A bulk donor with Rashba coupling

In effective atomic units, H = ½p² + (σ_xp_y − σ_yp_x) − 1/r, with Pauli matrices σ. Enclose E, the lowest level with J_z = L_z + σ_z/2 = 1/2 and even parity in z, in the 3D continuum.

Bounds are rounded outwards (lower ones down, upper ones up). Gaps and percentages come from the printed numbers.

Without the attraction, H₀ has the lowest band ½p² − √(p_y² + p_x²). Its minimum is at |p| = 1, where the energy is E₀ = −1²/2 = −0.5.

Absorbing the coupling into a matrix gauge field costs at most (1 + 1)/2, so the diamagnetic inequality gives E ≥ −0.5 − 1 = −1.5. Giving 0.245p² to the attraction puts its lowest level in this sector, n = 1, at −0.5/0.49. Then the band of H₀ − 0.245p² starts at −1²/1.02 = −50/51. Together, E ≥ −2.0009. From above, the trial function e^(−λr) with nℓ, m, spin = 1s, 0, ↑ has ⟨H⟩ = 0.5λ² − λ, and λ = 1 gives E ≤ −0.5.

To prove E ≥ ε, show that H − ε has no negative eigenvalue. For a share t of the kinetic energy, write H − ε = [t(p² + λ²)/2 − 1/r] + W. The bracket is diagonal in the Sturmians, which are Coulomb functions with the common exponent λ and ⟨1/r⟩ = 1. Its entries are tλn − 1, with n = radial nodes + ℓ + 1, so only the first few are negative. If W ≥ 0, then W ≥ WP(PWP)⁻¹PW for any projector P (Aronszajn), and with P on a few Sturmians that leaves a finite matrix. For one function φ, with w = ⟨s, Wφ⟩ on each Sturmian s, the determinant changes sign, so that one negative eigenvalue is lifted, if ⟨φ, Wφ⟩ + Σw²/(tλn − 1) < 0. Sturmians left out of a table have w = 0.

Take t = 0.39, λ = 1.8 and ε = −1.49. Then the band of H₀ − 0.195p² starts at −1²/1.22 = −50/61. That is at least ε + tλ²/2 = −0.8582, so W ≥ 0. For the single Sturmian φ with nℓ, m, spin = 1s, 0, ↑,
  Wφ = [1.098/r − 0.13 + (σ_xp_y − σ_yp_x)]φ.
The table has each operator's element between s and φ at λ = 1. By scaling, w is their sum with the weights −0.13/1.8 ≈ −0.072222 and 1, plus 1.098 for s = φ.
s (nℓ, m, spin) | overlap | σ_xp_y − σ_yp_x | w | tλn − 1 | w²/(tλn − 1)
1s, 0, ↑ | 1 | 0 | 1.026 | −0.298 | −3.532
2s, 0, ↑ | −√2/2 | 0 | 0.05107 | 0.404 | 0.0065
2p, 1, ↓ | 0 | −1 | −1.000 | 0.404 | 2.475
The last column and ⟨φ, Wφ⟩ = 1.026 add up to −0.025 < 0. That lifts the bracket's only negative entry, so E ≥ −1.49.

A mixture φ = Σ c·s does better, at t = 0.38, λ = 1.5 and ε = −1.264. Then the band of H₀ − 0.19p² starts at −1²/1.24 = −25/31. That covers ε + tλ²/2 = −0.8365. With ⟨X⟩ for ⟨s, Xφ⟩ at λ = 1.5,
  w = ⟨s, Wφ⟩ = 0.93·n·c + 0.139⟨1⟩ + ⟨σ_xp_y − σ_yp_x⟩.
s (nℓ, m, spin) | c | ⟨1⟩ | ⟨σ_xp_y − σ_yp_x⟩ | w | tλn − 1 | w²/(tλn − 1)
1s, 0, ↑ | 20 | 12.862 | −10.000 | 10.388 | −0.43 | −250.95
2s, 0, ↑ | 1 | −7.2783 | 0 | 0.84832 | 0.14 | 5.1403
2p, 1, ↓ | 10 | 13.3333 | −22.2103 | −1.7570 | 0.14 | 22.050
3s, 0, ↑ | −1 | −2.8165 | 5.7735 | 2.5920 | 0.71 | 9.4626
3p, 1, ↓ | 0 | −6.6667 | −1.4142 | −2.3409 | 0.71 | 7.7180
3d, 0, ↑ | 2 | 4.0000 | −8.1650 | −2.0290 | 0.71 | 5.7984
4s, 0, ↑ | 0 | 1.1547 | 0 | 0.16050 | 1.28 | 0.0201
4p, 1, ↓ | 0 | 0 | 2.3421 | 2.3421 | 1.28 | 4.2855
4d, 0, ↑ | 0 | −1.6330 | 0 | −0.22699 | 1.28 | 0.0403
4f, 1, ↓ | 0 | 0 | −3.7947 | −3.7947 | 1.28 | 11.250
Here Σ cw = 184.4 and the last column sums to −185.2. Their total is negative, so E ≥ −1.264.

Now P takes all Sturmians with n ≤ N. The upper bound is Rayleigh–Ritz's in the same shells, with its own λ, and both are checked in interval arithmetic.
N | functions | λ | t | lower | upper | gap/binding | seconds, given λ
1 | 1 | 1.7 | 0.42 | −1.47 | −0.50 | 1.3 | 0.008
2 | 3 | 1.6 | 0.38 | −1.293 | −1.125 | 0.23 | 0.008
3 | 6 | 1.6 | 0.357 | −1.238 | −1.198 | 0.055 | 0.009
5 | 15 | 1.6 | 0.35 | −1.22373 | −1.22241 | 0.0018 | 0.008
7 | 28 | 1.6 | 0.35 | −1.223281 | −1.223244 | 5.1e-5 | 0.009
10 | 55 | 1.6 | 0.35 | −1.22326895 | −1.22326880 | 2.1e-7 | 0.01
The binding energy obeys 0.72326880 ≤ E₀ − E ≤ 0.72326895, and relative gaps use its lower end. The earlier lower bounds fall short of the best upper one by 38% (diamagnetic inequality), 108% (shared kinetic energy), 37% (one-function projection) and 5.6% (mixture).

Perturbation theory from −1/2 adds −1 (ℓ = 1) at second order. Its total, −1.500, is below the best lower bound by 38% of the binding energy.

Keeping only the lowest angular momenta, at N = 7 and the same λ, with t searched afresh:
max ℓ | its weight in ψ at N = 10 (uncertified) | lower | upper
0 | 0.5802 | −1.46 | −0.49
1 | 0.3618 | −1.280 | −1.155
2 | 0.0457 | −1.234 | −1.208
3 | 0.0106 | −1.2251 | −1.2210
4 | 0.0015 | −1.22355 | −1.22283

The best Ritz function's moments (uncertified), with the first trial's in brackets, are ⟨1/r⟩ ≈ 1.19 (1.00), ⟨r⟩ ≈ 1.22 (1.50), ⟨σ_xp_y − σ_yp_x⟩ ≈ −1.25 (0) and ⟨σ_z⟩ ≈ 0.255 (1.00).

Other levels, bounded the same way:
sector | level | lower | upper | level − E ≥ | ≤
J_z = 3/2, even in z | 1 | −0.85307 | −0.85306 | 0.37019 | 0.37021
J_z = 5/2, even in z | 1 | −0.74157 | −0.74156 | 0.48169 | 0.48171
J_z = 1/2, odd in z | 1 | −0.69461 | −0.69458 | 0.52865 | 0.52869

Varying a factor on the coupling:
factor | E₀ | binding at least | at most
0.3 | −0.045 | 0.53869 | 0.53870
0.7 | −0.245 | 0.64371 | 0.64372
1 | −0.5 | 0.72326 | 0.72327
1.4 | −0.98 | 0.81852 | 0.81853